Ground state of a quantum tree with four Dirichlet ends

The wires are AB, BC, BD, CE, CF, EG, EH, GI, CO, FO, FO, GO of length 1. On each, the Hamiltonian is −d²/dx². At an end marked O, ψ = 0. At the vertices A to I, ψ is continuous and its outgoing slopes add up to zero. Bound the lowest level λ₁.

Bounds are rounded outwards (lower ones down, upper ones up), and the tabulated energies are rounded up. Gaps come from the printed bounds.

The total length is 12, and cutting AB, BC, BD, EH or GI would isolate a part from O, so rearrangement onto an interval with one free end gives λ₁ ≥ π²/576 ≥ 0.0171.

The torsion function w solves −w″ = 1. Its vertex values, named after the vertices, obey Σ(own − neighbour's)/ℓ = Σℓ/2, summed over a vertex's wires, of lengths ℓ:

2A − 2B = 1
−2A + 6B − 2C − 2D = 3
−B + 4C − E − F = 2
−2B + 2D = 1
−2C + 6E − 2G − 2H = 3
−2C + 6F = 3
−2E + 6G − 2I = 3
−2E + 2H = 1
−2G + 2I = 1

So (A, B, C, D, E, F, G, H, I) = (39, 36, 21, 39, 26, 10, 19, 29, 22)/6.

wire | ℓ | w, with x from the first end | maximum | ∫w | ∫w²
AB | 1 | 13/2 − x²/2 | 13/2 at A | 19/3 | 40.133
BC | 1 | 6 − 2x − x²/2 | 6 at B | 29/6 | 23.883
BD | 1 | 6 + x − x²/2 | 13/2 at D | 19/3 | 40.133
CE | 1 | 7/2 + 4x/3 − x²/2 | 13/3 at E | 4 | 16.059
CF | 1 | 7/2 − 4x/3 − x²/2 | 7/2 at C | 8/3 | 7.393
EG | 1 | 13/3 − 2x/3 − x²/2 | 13/3 at E | 23/6 | 14.809
EH | 1 | 13/3 + x − x²/2 | 29/6 at H | 14/3 | 21.800
GI | 1 | 19/6 + x − x²/2 | 11/3 at I | 7/2 | 12.272
CO | 1 | 7/2 − 3x − x²/2 | 7/2 at C | 11/6 | 4.383
FO | 1 | 5/3 − 7x/6 − x²/2 | 5/3 at F | 11/12 | 1.073
FO | 1 | 5/3 − 7x/6 − x²/2 | 5/3 at F | 11/12 | 1.073
GO | 1 | 19/6 − 8x/3 − x²/2 | 19/6 at G | 5/3 | 3.615

For a positive function, the least value of −w″/w is a lower bound (Barta), so λ₁ ≥ 1/max w ≥ 0.1538. As a trial state, w gives λ₁ ≤ ∫w/∫w² ≈ 41.500/186.63, at most 0.2224.

A bound on λ₂ comes from the trace of the Green function. Between vertices it is the inverse R of the conductance matrix, and 18R has the lower triangle

A: 45
B: 27 27
C: 9 9 9
D: 27 27 9 45
E: 6 6 6 6 16
F: 3 3 3 3 2 7
G: 3 3 3 3 8 1 13
H: 6 6 6 6 16 2 8 34
I: 3 3 3 3 8 1 13 8 31

Setting ψ = 0 at all vertices lowers no level, and reduces Σ1/λₙ by T = Σℓ(Rᵤᵤ + Rᵤᵥ + Rᵥᵥ)/3 = (99 + 45 + 99 + 31 + 19 + 37 + 66 + 57 + 9 + 7 + 7 + 13)/54 = 163/18. It leaves the lowest levels π² and π². So 1/λ₁ ≤ T + 1/π², or λ₁ ≥ 0.1092, and 1/λ₂ ≤ T + 2/π² − 1/0.2224, or λ₂ ≥ 0.21. That fails to clear 0.2224.

Grounding one more vertex (ψ = 0 there) gives a lowest level of at most λ₂. The new torsion function peaks at 119/30 for A, 7/2 for B, 3 for C, 119/30 for D, 39/8 for E, 81/14 for F, 75/13 for G, 96/17 for H and 6.145 for I. With C grounded it has A = 3, B = 5/2, D = 3, E = 2, F = 1/2, G = 2, H = 5/2, I = 5/2 and peaks at A and at D, so Barta gives λ₂ ≥ 0.333.

The energy of w is 41.500/186.63 ≈ 0.22237, and its variance is 12/186.63 − 0.22237² ≈ 0.01485. Temple's bound is 0.22237 − 0.01485/(0.333 − 0.22237), so λ₁ ≥ 0.0881, no better than Barta's 0.1538. Each further step solves −v″ = w and replaces w by v. The table gives its energy and variance, and Temple's bound both with λ₂ ≥ 0.333 and with λ₂ ≥ 0.451, which an exact count of levels proves.

step | upper | variance | lower, with 0.333 | with 0.451 | smaller gap/upper | time so far
1 | 0.2224 | 0.01485 | 0.0881 | 0.1574 | 29% | <1 ms
2 | 0.21094 | 0.000569 | 0.2062 | 0.2085 | 1.2% | 2 ms
3 | 0.20933 | 0.000105 | 0.20848 | 0.20889 | 0.21% | 3 ms
4 | 0.208992 | 2.216×10⁻⁵ | 0.208813 | 0.208900 | 0.044% | 5 ms